Ground-state bootstrap of a double well coupled to three harmonic modes

On the whole of ℝ⁴, with ħ = 1, H = ½(p_x² + p_y² + p_z² + p_w²) + V and
  V = 0.25(x² − 3)² + 0.5(y − x²/4)² + 3z² + x²z² + (w − x²/4)².
Bound the ground energy E₀ on both sides.

Bounds, including derived ones, are rounded outwards (lower ones down, upper ones up). Widths and growth factors come from the printed numbers, and keep two significant digits.

Expanded, V = 0.34375x⁴ + x²z² − 0.25x²y − 0.5x²w − 1.5x² + 0.5y² + 3z² + w² + 2.25. The ground state is invariant under z → −z and x → −x. The partial derivatives of V are
  V_x = 1.375x³ + 2xz² − 0.5xy − xw − 3x
  V_y = −0.25x² + y
  V_z = 2x²z + 6z
  V_w = −0.5x² + 2w
Stationarity, ⟨[H, O]⟩ = 0, gives
  O = xp_x: ⟨p_x²⟩ = 1.375⟨x⁴⟩ + 2⟨x²z²⟩ − 0.5⟨x²y⟩ − ⟨x²w⟩ − 3⟨x²⟩
  O = yp_y: ⟨p_y²⟩ = −0.25⟨x²y⟩ + ⟨y²⟩
  O = zp_z: ⟨p_z²⟩ = 2⟨x²z²⟩ + 6⟨z²⟩
  O = wp_w: ⟨p_w²⟩ = −0.5⟨x²w⟩ + 2⟨w²⟩
  O = p_y: −0.25⟨x²⟩ + ⟨y⟩ = 0
  O = p_w: −0.5⟨x²⟩ + 2⟨w⟩ = 0
So E₀ = ⟨ε⟩, with ε = 1.03125x⁴ + 3x²z² − 0.625x²y − 1.25x²w − 3x² + y² + 6z² + 2w² + 2.25.

Every state has ⟨O†O⟩ ≥ 0, and the ground state also has ⟨O†[H, O]⟩ ≥ 0, as O cannot lower its energy. For O = ∂_x + W, with a polynomial W, these are ⟨P⟩ ≥ 0 and ⟨N⟩ ≥ 0, where
  P = xV_x + W² − W_x, N = ½V_xx − 2WV_x + 0.5|∇W|², and likewise in the other variables.

From below:
  O = ∂_x + 0.2x: P₁ = 1.375x⁴ + 2x²z² − 0.5x²y − x²w − 2.96x² − 0.2
  O = ∂_y + 0.9y − 0.2x²: P₂ = 0.04x⁴ − 0.61x²y + 1.81y² − 0.9
  O = ∂_z + 2.3z: P₃ = 2x²z² + 11.29z² − 2.3
  O = ∂_w + 1.3w − 0.3x²: P₄ = 0.09x⁴ − 1.28x²w + 3.69w² − 1.3
  ε − 0.5P₁ − 0.5P₂ − 0.5P₃ − 0.5P₄ = 0.27875x⁴ + x²z² − 0.07x²y − 0.11x²w − 1.52x² + 0.095y² + 0.355z² + 0.155w² + 4.6
This equals 2.2 + 0.355z² + x²z² + vᵀGv, where the positive pivots of G's Gaussian elimination show that it is a sum of squares:
  v = (w, y, x², 1), G = [0.155, 0, −0.055, 0; 0, 0.095, −0.035, 0; −0.055, −0.035, 0.27875, −0.76; 0, 0, −0.76, 2.4], pivots ≈ 0.16, 0.095, 0.25, 0.055
Hence E₀ ≥ 2.2.

From above:
  O = ∂_x + 1.2x: N₅ = −3.3x⁴ − 4.8x²z² + 1.2x²y + 2.4x²w + 9.2625x² + z² − 0.25y − 0.5w − 0.78
  O = ∂_y + y: N₆ = 0.5x²y − 2y² + 1
  O = ∂_z + 2.9z: N₇ = −11.6x²z² + x² − 34.8z² + 7.205
  O = ∂_w + 1.4w: N₈ = 1.4x²w − 5.6w² + 1.98
  −ε − 0.315N₅ − 0.502N₆ − 0.182N₇ − 0.358N₈ − 0.073V_y − 0.072V_w = 0.00825x⁴ + 0.6232x²z² − 0.004x²y − 0.0072x²w − 0.0454375x² + 0.004y² + 0.0186z² + 0.0048w² + 0.00575y + 0.0135w − 4.52645
This equals −4.62 + 0.0186z² + 0.6232x²z² + vᵀGv:
  v = (w, y, x², 1), G = [0.0048, 0, −0.0036, 0.00675; 0, 0.004, −0.002, 0.002875; −0.0036, −0.002, 0.00825, −0.02271875; 0.00675, 0.002875, −0.02271875, 0.09355], pivots ≈ 0.0048, 0.0040, 0.0046, 0.024
Hence E₀ ≤ 4.62.

Give weight 1 to x and z and weight 2 to y, w and each momentum. Both conditions, for all O up to a total weight, and stationarity, for products of two such O, form a semidefinite program in the moments. Its least and greatest ⟨H⟩ bound E₀, and its duals are checked exactly. The width between the bounds is relative to the zero-point energy, E₀ − min V ≈ 3.99.

constraints | free moments | lower | upper | width | seconds
⟨V⟩ with position moments only | 14 | 0 | none | — | 0.09
weight 2, without ⟨O†[H, O]⟩ ≥ 0 | 11 | 2.47 | none | — | 0.1
weight 2 (12 operators) | 11 | 2.47 | 4.54 | 0.52 | 0.2
weight 3 (28 operators) | 36 | 3.87 | 4.36 | 0.12 | 0.4
weight 4 (72 operators) | 87 | 3.98499 | 4.022 | 0.0093 | 4
weight 5 (144 operators) | 226 | 3.985382 | 3.98553 | 3.7×10⁻⁵ | 72

Trial states give E₀ ≤ 4.068 (Hartree product) and E₀ ≤ 3.985406 (26 oscillator states a variable). The bootstrap's upper bound passes the first at weight 4.

With constraints left out at weight 4, each bound's distance from the opposite end of the best interval, [3.985382, 3.985406], grows by the factor in brackets:

restriction | lower | upper
no product of two momenta | 3.958 (×66) | 4.079 (×2.6)
no O above weight 2 mixes variables | 3.900 (×210) | 4.22 (×6.4)
no O above weight 2 mixes three variables | 3.98489 (×1.2) | 4.023 (×1.0)
⟨O†[H, O]⟩ ≥ 0 only to weight 3, stationarity kept | 3.931 (×130) | 4.34 (×9.7)
no O of weight 4 acts on y | 3.9830 (×5.8) | 4.042 (×1.5)

The same constraints bound other means. The further columns are uncertified.

mean of | certified at weight 4 | a loose optimum at weight 2, without ⟨O†[H, O]⟩ ≥ 0 | Hartree product state
y | [0.456, 0.484] | 0.76 | 0.44
w | [0.456, 0.484] | 0.76 | 0.44
x² | [1.82, 1.94] | 3.03 | 1.77
y² | [0.741, 0.767] | 1.07 | 0.70
z² | [0.1625, 0.1645] | 0.20 | 0.16
w² | [0.603, 0.630] | 0.93 | 0.55
x²y² | [1.53, 1.68] | not fixed | 1.23
z²w² | [0.0959, 0.0989] | not fixed | 0.089
yw | [0.245, 0.271] | 0.57 | 0.20

The covariance of x² and y² is in [0.04, 0.34], so they are correlated. O = x + 0.05xy + 0.06xw − 0.09x³ − 0.01xz² has zero mean, ⟨O[H, O]⟩ ≤ 0.225 and ⟨O²⟩ ≥ 1.2046, so E₁ − E₀ ≤ 0.187 (diagonalization gives 0.154). The variance of y is at least 0.506, so the dipole sum rule makes its polarizability at least 4 × 0.506² ≥ 1.024.